An expectation value from energy bounds for a well with an algebraic tail on the line

(a) A particle on the line has H = −d²/dx² + V with V = −4/(1 + x²) (ħ²/2m = 1). E₀ is its lowest energy. Enclose ⟨1/(x² + 1)⟩₀, the average in the eigenstate of energy E₀.
(b) As in (a), with V = −8/(1 + x²).

Bounds are rounded outwards (lower ones down, upper ones up). Gaps and percentages come from the rounded numbers as printed.

(a) The ground state has no node, so work among even states. Put y = 1/(1 + x²) ∈ (0, 1], so that y′ = −2xy², x² = 1/y − 1 and V = −4y.

If H + λO ≥ e, then E₀ + λ⟨O⟩₀ ≥ e. With an upper bound on E₀, each sign of λ bounds ⟨O⟩₀ from one side. Here O = y. Take ψ = (1 − y/2)φ with φ = y^(3/2), so that ψ′/φ = x(5y²/2 − 3y). Averaging over the normalized φ², ⟨yⁿ⁺¹⟩/⟨yⁿ⟩ = (2n + 5)/(2(n + 3)), so ⟨y⟩ = 5/6, ⟨y²⟩ = 35/48, ⟨y³⟩ = 21/32 and ⟨y⁴⟩ = 77/128. Then
  norm = ⟨1 − y + y²/4⟩ = 1 − 5/6 + 35/192 = 67/192
  kinetic = ⟨9y − 24y² + 85y³/4 − 25y⁴/4⟩ = 15/2 − 35/2 + 1785/128 − 1925/512 = 95/512
  potential = ⟨−4y + 4y² − y³⟩ = −10/3 + 35/12 − 21/32 = −103/96
and E₀ ≤ (95/512 − 103/96)/(67/192) = −1363/536 < −2.5429. That decimal is used below.

For real W(x), integrating ‖ψ′ + Wψ‖² by parts gives H = A†A + U, with A = d/dx + W and U = V + W′ − W². As A†A ≥ 0, H ≥ inf U, and a number lies under U if the difference can be written with no negative term.

With λ = 2, V becomes −2y. For W = x(3y/2 − 2y²/3),
  W′ = −3y/2 + 5y² − 8y³/3 and W² = 9y/4 − 17y²/4 + 22y³/9 − 4y⁴/9
  U = −23y/4 + 37y²/4 − 46y³/9 + 4y⁴/9
  U + 19/16 = 19/16 − 23y/4 + 37y²/4 − 46y³/9 + 4y⁴/9 = (y − 1/2)²[(1 − y)(38/9 − 4y/9) + 1/36] + (2/9)(y − 3/4)² ≥ 0
so H + 2O ≥ −19/16 > −1.188. Hence ⟨O⟩₀ ≥ (−19/16 + 2.5429)/2 = 6777/10000 > 0.677.

With λ = −2, V becomes −6y. For W = x(33y/8 − 15y²/4 + 3y³/2),
  W′ = −33y/8 + 39y²/2 − 45y³/2 + 9y⁴ and W² = 1089y/64 − 3069y²/64 + 459y³/8 − 603y⁴/16 + 27y⁵/2 − 9y⁶/4
  U = −1737y/64 + 4317y²/64 − 639y³/8 + 747y⁴/16 − 27y⁵/2 + 9y⁶/4
  U + 25/6 = (y − 1/2)²[(y − 3/4)²[(1 − y)(45/8 − 9y/4) + 11/64] + 16(y − 465/512)² + 363/81920] + (27/320)(y − 7/9)² ≥ 0
so H − 2O ≥ −25/6 > −4.167. Hence ⟨O⟩₀ ≤ (−25/6 + 2.5429)/(−2) = 48713/60000 < 0.812.

So 0.677 ≤ ⟨1/(x² + 1)⟩₀ ≤ 0.812, a gap of 62% of the observable's standard deviation (0.219). Numerically (uncertified) ⟨1/(x² + 1)⟩₀ ≈ 0.7679. On the same scale the lower bound misses it by 42%, and the upper by 20%.

(b) Put y = 1/(1 + x²) ∈ (0, 1], so that y′ = −2xy², x² = 1/y − 1 and V = −8y.

Take ψ = (1 − y/2)φ with φ = y², so that ψ′/φ = x(3y² − 4y). Averaging over the normalized φ², ⟨yⁿ⁺¹⟩/⟨yⁿ⟩ = (2n + 7)/(2(n + 4)), so ⟨y⟩ = 7/8, ⟨y²⟩ = 63/80, ⟨y³⟩ = 231/320 and ⟨y⁴⟩ = 429/640. Then
  norm = ⟨1 − y + y²/4⟩ = 1 − 7/8 + 63/320 = 103/320
  kinetic = ⟨16y − 40y² + 33y³ − 9y⁴⟩ = 14 − 63/2 + 7623/320 − 3861/640 = 37/128
  potential = ⟨−8y + 8y² − 2y³⟩ = −7 + 63/10 − 231/160 = −343/160
and E₀ ≤ (37/128 − 343/160)/(103/320) = −1187/206 < −5.7621. That decimal is used below.

With λ = 2, V becomes −6y. For W = x(33y/8 − 15y²/4 + 3y³/2),
  W′ = −33y/8 + 39y²/2 − 45y³/2 + 9y⁴ and W² = 1089y/64 − 3069y²/64 + 459y³/8 − 603y⁴/16 + 27y⁵/2 − 9y⁶/4
  U = −1737y/64 + 4317y²/64 − 639y³/8 + 747y⁴/16 − 27y⁵/2 + 9y⁶/4
  U + 25/6 = (y − 1/2)²[(y − 3/4)²[(1 − y)(45/8 − 9y/4) + 11/64] + 16(y − 465/512)² + 363/81920] + (27/320)(y − 7/9)² ≥ 0
so H + 2O ≥ −25/6 > −4.167. Hence ⟨O⟩₀ ≥ (−25/6 + 5.7621)/2 = 47863/60000 > 0.797.

With λ = −2, V becomes −10y. For W = x(61y/15 − 8y²/5),
  W′ = −61y/15 + 194y²/15 − 32y³/5 and W² = 3721y/225 − 6649y²/225 + 1168y³/75 − 64y⁴/25
  U = −6886y/225 + 9559y²/225 − 1648y³/75 + 64y⁴/25
  U + 113/15 = (1 − y)[(y − 2/3)²(239/20 − 64y/25) + (81/20)(y − 20/27)²] ≥ 0
so H − 2O ≥ −113/15 > −7.534. Hence ⟨O⟩₀ ≤ (−113/15 + 5.7621)/(−2) = 53137/60000 < 0.886.

So 0.797 ≤ ⟨1/(x² + 1)⟩₀ ≤ 0.886, a gap of 51% of the observable's standard deviation (0.176). Numerically (uncertified) ⟨1/(x² + 1)⟩₀ ≈ 0.8307. On the same scale the lower bound misses it by 19%, and the upper by 31%.